Counting the levels of NeN¹⁶⁺ under −8 at R = 1.5

An electron in ℝ³ has H = −½Δ − 10/r_A − 7/r_B in atomic units, with A and B fixed 1.5 apart. How many states, not counting spin, lie below E = −8?

Intervals for energies are rounded outwards (lower ends down, upper ends up). The percentage comes from the printed numbers.

The united atom, of charge 17, has n < 17/4 there, or 1 + 4 + 9 + 16 = 30 states. The classical phase space holds 19.6. None of this is a proof.

With ξ = (r_A+r_B)/1.5, η = (r_B−r_A)/1.5 and axial angular momentum ±m, 2r_Ar_B(H + 8) splits into
X = −∂(ξ²−1)∂ + m²/(ξ²−1) + 9(ξ²−1) − 25.5ξ and Y = −∂(1−η²)∂ + m²/(1−η²) + 9(1−η²) − 4.5η.
Its positive prefactor keeps the number of negative directions, so each pair of eigenvalues with αᵢ + βⱼ < 0 is one level under −8, whose united-atom name has l = j+m and n = i+l+1. On Laguerre and Legendre series X and Y are diagonal plus squares. Dropping all squares gives αᵢ ≥ 6(2i+m+1) − m²/4 − 39.3125 and βⱼ ≥ l(l+1) − 4.5. Keeping the squares among the first N and L coefficients raises these floors, and setting the other coefficients to zero gives ceilings. That brackets the number of levels at each m:
N | L | m=0 | m=1 | m=2 | m≥3 | states | time
0 | 0 | 0–16 | 0–11 | 0–5 | 0–2 | 0–52 | 1 ms
2 | 3 | 6–14 | 4–7 | 1–3 | 0 | 16–34 | 3 ms
3 | 5 | 8–10 | 4 | 2 | 0 | 20–22 | 4 ms
4 | 7 | 8 | 4 | 2 | 0 | 20 | 6 ms

Here are the eigenvalues, each certified to a unit in its last place, and the last β with which each α has a negative sum. All of them grow with m, so the first empty m ends the list.
m = 0: α = −24.1, −15.6, −3.0, 12.6, …; β = 1.2, 8.1, 10.8, 16.9, 24.7, …. −24.1 pairs up to 16.9 (1sσ to 4fσ); −15.6 pairs up to 10.8 (2sσ to 4dσ); −3.0 pairs up to 1.2 (3sσ).
m = 1: α = −21.4, −10.3, 4.0, …; β = 6.9, 12.0, 17.1, 24.9, …. −21.4 pairs up to 17.1 (2pπ to 4fπ); −10.3 pairs up to 6.9 (3pπ).
m = 2: α = −18.24, −5.05, …; β = 12.73, 18.10, 25.46, …. −18.24 pairs up to 18.10 (3dδ, 4fδ).
m = 3: α = −14.7, …; β = 19.5, …. No sum is negative.
That makes exactly 8 + 2×(4 + 2) = 20 states.

Compared with the united atom, 4sσ, 4pσ, 4pπ, 4dπ, 4dδ and 4fφ have risen above −8. The last level in is 4fδ, in [−8.045, −8.044], and the first out is 5gσ, in [−7.653, −7.652]. Phase space was 2.0% too low.

At R = 0.75, X's last terms become 2.25(ξ²−1) − 12.75ξ, and Y's 2.25(1−η²) − 2.25η.
m = 0: α = −16.5, −11.0, −4.4, 4.9, …; β = 0.5, 3.5, 7.2, 13.2, 21.2, …. −16.5 pairs up to 13.2 (1sσ to 4fσ); −11.0 pairs up to 7.2 (2sσ to 4dσ); −4.4 pairs up to 3.5 (3sσ, 4pσ).
m = 1: α = −16.1, −8.9, −0.5, …; β = 3.5, 7.4, 13.3, 21.2, …. −16.1 pairs up to 13.3 (2pπ to 4fπ); −8.9 pairs up to 7.4 (3pπ, 4dπ).
m = 2: α = −15.2, −6.7, …; β = 7.8, 13.5, 21.4, …. −15.2 pairs up to 13.5 (3dδ, 4fδ).
m = 3: α = −14.12, −4.39, …; β = 13.92, 21.62, …. −14.12 pairs up to 13.92 (4fφ).
m = 4: α = −12.8, …; β = 22.0, …. No sum is negative.
That makes exactly 9 + 2×(5 + 2 + 1) = 25 states. From R = 1.5, the list gains 4fφ, 4dπ and 4pσ.

At R = 3, X's last terms become 36(ξ²−1) − 51ξ, and Y's 36(1−η²) − 9η.
m = 0: α = −42.8, −23.1, 1.1, …; β = 2.7, 19.1, 23.9, 35.0, 40.0, 49.7, …. −42.8 pairs up to 40.0 (1sσ to 5gσ); −23.1 pairs up to 19.1 (2sσ, 3pσ).
m = 1: α = −34.2, −12.0, …; β = 14.5, 28.8, 32.8, 41.6, …. −34.2 pairs up to 32.8 (2pπ to 4fπ).
m = 2: α = −25.3, …; β = 26.1, …. No sum is negative.
That makes exactly 7 + 2×(3) = 13 states. From R = 1.5, the list gains 5gσ but loses 3dδ, 3pπ, 3sσ, 4fδ and 4dσ.